The mixture A₅B in a two-dimensional trap, with Coulomb forces

Five bosons A of mass 3 and one particle B of mass 4 move in ℝ², each with p²/2m + ½mx² (ħ = ω = 1). A pair at distance r has V = 1/r for AA and V = 1/r for AB. E is the ground-state energy.

Bounds, including those on the pairs' levels, are rounded outwards (lower ones down, upper ones up). The gap and its percentage come from the printed numbers.

The total mass is 15 + 4 = 19. Post's identity makes H − 1 a sum of pair terms ½wp² + ½kr² + V, with k = mm′/19 and w = (m + m′)²/(19mm′). Bazley's projection certifies their levels.
pair | number | k | w | √(wk) | first order | level ≥
AA | 10 | 9/19 | 4/19 | 0.3158 | 0.3158 + 2.1708 | 1.4383
AB | 5 | 12/19 | 49/228 | 0.3684 | 0.3684 + 2.3207 | 1.6004
So E ≥ 1 + 10 × 1.4383 + 5 × 1.6004 = 23.3850.

The internal kinetic energy of A₅ can be reshared, since any normalized mix of pᵢ − P/N, pⱼ − P′/N′ and two species' relative momentum is conjugate to r, with P and P′ their total momenta. A share s from N bosons of total mass M gives like pairs w = 4s/M, and n unlike pairs √w = Σ√(s(N − 1)²/Mn) + √((M + M′)²/19MM′n). A gives 0.79 (was 15/19) to AA and 0.21 (was 4/19) to AB (0.22 s to optimize).
pair | w, rounded down | √(wk) | first order | level ≥
AA | 0.79 × 4/15 ≥ 0.21066 | 0.3159 | 0.3159 + 2.1705 | 1.4384
AB | [√(0.21 × 16/75) + √(19/300)]² ≥ 0.21466 | 0.3682 | 0.3682 + 2.3214 | 1.6002
Now E ≥ 1 + 10 × 1.4384 + 5 × 1.6002 = 23.3850.

From above take exp(−½Σar²), with a = 0.12 for AA and 0.18 for AB. A pair has ⟨r²⟩ = R and ⟨1/r⟩ = √(π/R), where R is its resistance in a network of conductances a. Modes within A have stiffness 5 × 0.12 + 1 × 0.18 = 0.78. Energies are rounded up.
pair | R | (1/2)a(1/m + 1/m′) | (1/2)kR | ⟨V⟩ | all such pairs
AA | 2/0.78 ≈ 2.5641 | 0.0400 | 0.6073 | 1.1069 | 17.5420
AB | (4/5)/0.78 + 1/0.9000 ≈ 2.1368 | 0.0525 | 0.6748 | 1.2126 | 9.6995
With the centre of mass, E ≤ 28.2415.

So 23.3850 ≤ E ≤ 28.2415. The gap 4.8565 is 28% of the trial state's Σ|⟨V⟩| = 17.1, and resharing gained nothing. Gaussians of the unrounded widths overshoot the reshared levels by totals of 3.1688 for AA and 1.6871 for AB, leaving 0.0006 for the trial state's extra kinetic energy and rounding.

Scaling every V gives:
V for AB | A's share to AB | Post | reshared | upper
0.2/r | 0.21 | 11.246 | 11.246 | 11.827
4/r | 0.21 | 50.983 | 50.983 | 68.181